Second-order perturbation theory made rigorous: a lower bound on the ²D° energy of Br²⁸⁺

In Br²⁸⁺, N = 7 electrons move around a fixed nucleus of charge Z = 35. In atomic units their nonrelativistic Hamiltonian is H = Σ h_i + Σ 1/r_ij, with h = −½∇² − Z/r and the second sum over the 21 pairs. We bound E, the lowest energy with total spin S = 1/2, orbital angular momentum L = 2 and odd parity, in the continuum and not just in a basis set. H conserves those and the z components of S and L, so we fix them all. States and levels of H always mean those of this sector. Working is shown rounded, but the final bounds have been verified in interval arithmetic from the exact integrals. Bounds on E are rounded outwards, and the windows between them come from the printed numbers. Some other working uses unrounded values, so its last digits may not match, and a number printed as zero may only be small.

Shells and pairs
The levels of h are −Z²/2n², which is −612.5 for the K shell (1s) and −153.125 for the L shell (2s and 2p). Call everything orthogonal to them external, or X. There h ≥ −Z²/18 = −68.1. The lowest occupation of the shells is K²L⁵, with a one-electron energy of −(13/8)Z² = −1990.625. Its only ²D° term comes from the configuration 1s² 2s² 2p³. Call it Φ. Here are the hydrogenic pair states ψ, with the mean number of pairs that Φ has in each. The last column is the squared norm of the part of ψ/r₁₂ in which both electrons are external.
pair | number | ⟨r₁₂⟩ | ⟨1/r₁₂⟩ | both external
1s² ¹S | 1 | 0.06250 | 21.88 | 235
1s2s ¹S | 1 | 0.1763 | 8.114 | 44.5
1s2s ³S | 3 | 0.1789 | 6.578 | 1.21
1s2p ¹P° | 3/2 | 0.1460 | 9.095 | 23.1
1s2p ³P° | 9/2 | 0.1538 | 7.900 | 5.37
2s² ¹S | 1 | 0.2419 | 5.264 | 10.3
2s2p ¹P° | 3/2 | 0.1922 | 6.699 | 15.7
2s2p ³P° | 9/2 | 0.2545 | 4.648 | 1.95
2p² ¹S | 0 | 0.1952 | 7.588 | –
2p² ³P | 3/2 | 0.2062 | 5.742 | 4.42
2p² ¹D | 3/2 | 0.2018 | 6.480 | 15.7
The pairs 2s² ¹S and 2p² ¹S have the same symmetry. The element between them is 0.05393 for r₁₂.

The upper bound
Summed over the pairs, the repulsion is 21.88 + 8.114 + 3·6.578 + (3/2)·9.095 + (9/2)·7.900 + 5.264 + (3/2)·6.699 + (9/2)·4.648 + (3/2)·5.742 + (3/2)·6.480 = 153.5, so the hydrogenic state has the energy −1837.1. With Z − q in place of Z in its orbitals, it has −(13/8)(Z² − q²) + 4.385(Z − q). That is least at q = 1.35, and gives E ≤ −1840.1. Hydrogenic orbitals with the separate charges 34.6 for 1s, 33.2 for 2s and 32.1 for 2p, made orthogonal in order of n, give E ≤ −1841.8.

Floors under the other states
Bazley's inequality says that 1/r₁₂ ≥ Π(Π r₁₂ Π)⁻¹Π for any projector Π on pair states. For each pair we may choose Π according to where the other electrons are, since that commutes with everything that acts on the pair. Take Π to project on the KK, KL or LL pair states, whichever makes the number of K electrons 2. The resulting Hamiltonian conserves the occupation of the shells. With two K electrons, each pair within the K and L shells keeps a repulsion of 1/⟨r₁₂⟩. The exception is 2s² ¹S with 2p² ¹S, whose 2 × 2 matrix has to be inverted. That gives them 4.406 and 5.459, with −1.217 between them. All other pairs keep nothing.

In K²L⁴X, the K and L electrons must have spin 0 or 1. Of such terms, 1s² 2s² 2p² with 1s² 2p⁴ ³P keeps the least repulsion, 16.00 + 5.672 + 3·5.590 + 6.852 + 3·6.504 + 4.406 + 5.203 + 3·3.930 + 4.848 = 91.1 in 1s² 2s² 2p², likewise 98.2 in 1s² 2p⁴, and −0.7 between them. The lower eigenvalue of that matrix is 91.0. In the same way, each other occupation that occurs in the sector has a floor under its energy.
occupation | one-electron energy ≥ | lowest term | repulsion kept | floor
K²L⁴X | −1905.6 | 1s² 2s² 2p² with 1s² 2p⁴ ³P | 91.0 | −1814.6
K²L³X² | −1820.5 | 1s² 2s² 2p with 1s² 2p³ ²P° | 64.4 | −1756.1
KL⁵X | −1446.2 | – | 0 | −1446.2
KL⁴X² | −1361.1 | – | 0 | −1361.1
L⁶X | −986.8 | – | 0 | −986.8
L⁵X² | −901.7 | – | 0 | −901.7
Of the remaining occupations that symmetry doesn't rule out, K²L²X³ has the lowest floor, −1692.9.
Φ itself keeps a repulsion of 122.6, for an energy of −1868.0. So far, then, E ≥ −1868.1.

Treating Φ exactly
We needn't give up any repulsion in Φ. Let μ = ⟨Φ|H|Φ⟩ = −1837.1, and let R = (H − μ)Φ be the residual. Divide the states orthogonal to Φ into parts, such that H is at least the operator that equals μ + g_c on part c, and let w_c be the squared norm of R in that part. For a state aΦ + Σ χ_c, completing the square in each χ_c gives
⟨H − μ + x⟩ ≥ x|a|² + Σ [2 Re(a⟨χ_c|R⟩) + (x + g_c)|χ_c|²] ≥ [x − Σ w_c/(x + g_c)]|a|².
So E ≥ μ − x whenever every x + g_c is positive and x ≥ Σ w_c/(x + g_c). This is the Feshbach–Schur, or Löwdin, bound. Each gap g_c is a floor less μ.

Since Φ is an eigenstate of Σ h_i, R is just the part of (Σ 1/r_ij)Φ that is orthogonal to Φ. Its weight in K²L³X² is 10.3 + (3/2)·15.7 + (9/2)·1.95 + (3/2)·4.42 + (3/2)·15.7 = 72.9. Its weight in K²L⁴X can be estimated from the spherical mean Y(r) of the potential that an outer electron feels from the others. The external part of Y times its orbital has a squared norm of ⟨Y²⟩ less the part within K and L, which is 1595 − 1423 = 172 for 2s and 1846 − 1686 = 160 for 2p. That adds up to 823 over the outer electrons, and with exchange and the other moves it is 689. Its whole squared norm is the variance σ² = 1220, and the lowest gap is g = 22.6. Temple's inequality would give x = σ²/g = 54.1. Our inequality with a single part needs x(x + 22.6) = 1220, or x = 25.4. But not all of R lies at the lowest floor. With one part for each occupation, x = 18.3:
part | weight w | gap g | w/(x + g)
K²L⁴X | 689 | 22.6 | 16.9
K²L³X² | 72.9 | 81.0 | 0.7
KL⁵X | 112 | 391.0 | 0.3
KL⁴X² | 107 | 476.0 | 0.2
L⁶X | 4.67 | 850.3 | 0.0
L⁵X² | 235 | 935.4 | 0.2

Step 1
We can divide a part further by the hydrogenic shell n of its external electrons, counting the continuum as n = ∞. Beyond shell n, each has h ≥ −Z²/2(n + 1)². At each step we try separating the next shell wherever we can, as far as n = 4 for one external electron and n = 3 for two.

Fixing the angular momentum l of a lone external electron fixes the parity of the others and limits their L, which can rule out their lowest term. In each part of K²L⁴X that isn't yet divided by l, we try separating the l with the most weight among those that would raise the floor.

The Hamiltonian H′ behind the floors discards D = H − H′ ≥ 0, whose mean in Φ is Δ = 153.5 − 122.6 = 30.9. With P = |Φ⟩⟨Φ|, our bound amounts to dropping (1 − P)D(1 − P). If we drop (1 − τP)D(1 − τP) instead, R is multiplied by τ, and Φ loses (1 − τ)²Δ. Writing s = Σ w_c/(x + g_c), the condition becomes x ≥ (1 − τ)²Δ + τ²s, which at the best τ is x ≥ sΔ/(s + Δ).

Of the seven divisions that we try, we list the best two.
try | x falls by
separate n = 3 in K²L⁴X | 3.7
separate l = 0 in K²L⁴X | 0.3
use the discarded repulsion | 5.8
So we use the discarded repulsion. Then x = 12.6, with s = 21.2.

Step 2
Of the seven divisions that we try, we list the best three.
try | x falls by
separate n = 3 in K²L⁴X | 2.1
separate l = 0 in K²L⁴X | 0.2
separate n = 3 in K²L³X² | 0.1
So we separate n = 3 in K²L⁴X. Then x = 10.5, with:
part | weight w | gap g | w/(x + g)
K²L⁴X with n = 3 for X | 233 | 22.6 | 7.1
K²L⁴X with n ≥ 4 for X | 456 | 52.3 | 7.3

Step 3
The floors don't need any repulsion in Φ. So where Π would put a pair's electron back in the L shell to make K²L⁵, we can instead project on pairs with that electron in shell n = 3. The largest eigenvalue of r₁₂ is under 13.62/Z with a K partner and 16.81/Z with an L partner, so that shell's floor in K²L⁴X rises by 35(2/13.62 + 4/16.81) = 13.5. But Φ then keeps only its KK repulsion, so Δ grows to 137.5.

Of the eight divisions that we try, we list the best three.
try | x falls by
separate l = 0 in K²L⁴X with n = 3 for X | 0.1
separate n = 4 in K²L⁴X | 0.4
separate n = 3 in K²L³X² | 0.1
let the n = 3 electron of K²L⁴X feel the repulsion | −1.7
So we separate n = 4 in K²L⁴X. Then x = 10.0, with:
part | weight w | gap g | w/(x + g)
K²L⁴X with n = 4 for X | 65.5 | 52.3 | 1.0
K²L⁴X with n ≥ 5 for X | 390 | 66.1 | 5.1

Step 4
Of the eight divisions that we try, we list the best three.
try | x falls by
separate l = 0 in K²L⁴X with n = 3 for X | 0.1
separate l = 0 in K²L⁴X with n ≥ 5 for X | 0.0
separate n = 3 in K²L³X² | 0.1
let the n = 3 electron of K²L⁴X feel the repulsion | −1.4
We keep a try only if it lowers x by at least 0.2, before rounding. Here none does, so we stop.

The proof
Take x = 10.1. The lowest gap of any state is 22.6, so every x + g_c is positive, and Σ w_c/(x + g_c) = 233.45/32.672 + 65.495/62.446 + 390.37/76.227 + 72.922/91.124 + 111.59/401.06 + 107.03/486.13 + 4.6746/860.44 + 234.69/945.51 = 14.87. With Δ = 30.90, that makes sΔ/(s + Δ) = 10.04 ≤ x. So E ≥ μ − 10.1, with μ ≥ −1837.2.

Result
−1847.3 ≤ E ≤ −1841.8. The window of 5.5 is 3.6% of the hydrogenic state's repulsion, where Bazley's inequality alone left 26.3.